The mixture A₃B in a one-dimensional trap, with contact forces

Three bosons A of mass 4 and one particle B of mass 3 move in ℝ, each with p²/2m + ½mx² (ħ = ω = 1). A pair at distance r has V = −δ(r) for AA and V = −δ(r) for AB. E is the ground-state energy.

Bounds, including those on the pairs' levels, are rounded outwards (lower ones down, upper ones up). The gap and its percentage come from the printed numbers.

The total mass is 12 + 3 = 15. Post's identity makes H − 1/2 a sum of pair terms ½wp² + ½kr² + V, with k = mm′/15 and w = (m + m′)²/(15mm′). For gδ(r) the lowest level is η√(wk), where 2Γ(¾ − η/2)/Γ(¼ − η/2) = −γ and γ = g/(w³k)^¼.
pair | number | k | w | √(wk) | γ | η | level ≥
AA | 3 | 16/15 | 4/15 | 0.53333 | −2.65165 | −3.48116 | −1.8567
AB | 3 | 4/5 | 49/180 | 0.46667 | −2.80566 | −3.90490 | −1.8223
So E ≥ 0.5 − 3 × 1.8567 − 3 × 1.8223 = −10.5370.

The internal kinetic energy of A₃ can be reshared, since any normalized mix of pᵢ − P/N, pⱼ − P′/N′ and two species' relative momentum is conjugate to r, with P and P′ their total momenta. A share s from N bosons of total mass M gives like pairs w = 4s/M, and n unlike pairs √w = Σ√(s(N − 1)²/Mn) + √((M + M′)²/15MM′n). A gives 0.78 (was 4/5) to AA and 0.22 (was 1/5) to AB (7 ms to optimize).
pair | w, rounded down | √(wk) | γ | η | level ≥
AA | 0.78 × 1/3 ≥ 0.26000 | 0.5266 | −2.7025 | −3.6185 | −1.9056
AB | [√(0.22 × 1/9) + √(5/36)]² ≥ 0.27986 | 0.47317 | −2.748033 | −3.74363 | −1.7714
Now E ≥ 0.5 − 3 × 1.9056 − 3 × 1.7714 = −10.5310.

From above take exp(−½Σar²), with a = 10 for AA and 7.9 for AB. A pair has ⟨r²⟩ = (1/2)R and ⟨δ⟩ = 1/√(πR), where R is its resistance in a network of conductances a. Modes within A have stiffness 3 × 10 + 1 × 7.9 = 37.9. Energies are rounded up.
pair | R | (1/4)a(1/m + 1/m′) | (1/4)kR | ⟨V⟩ | all such pairs
AA | 2/37.9 ≈ 0.05277 | 1.2500 | 0.0141 | −2.4560 | −3.5757
AB | (2/3)/37.9 + 1/23.70 ≈ 0.059784 | 1.1521 | 0.0120 | −2.3074 | −3.4299
With the centre of mass, E ≤ −6.5056.

So −10.5310 ≤ E ≤ −6.5056. The gap 4.0254 is 28% of the trial state's Σ|⟨V⟩| = 14.3, and resharing gained little. Gaussians of the unrounded widths overshoot the reshared levels by totals of 2.0863 for AA and 1.9389 for AB, leaving 0.0002 for the trial state's extra kinetic energy and rounding.

Changing only AB gives:
V for AB | A's share to AB | Post | reshared | upper
δ(r) | 0.008 | −3.429 | −2.593 | 0.050
−0.5δ(r) | 0.069 | −6.306 | −5.937 | −3.565
−2δ(r) | 0.44 | −27.100 | −24.508 | −15.412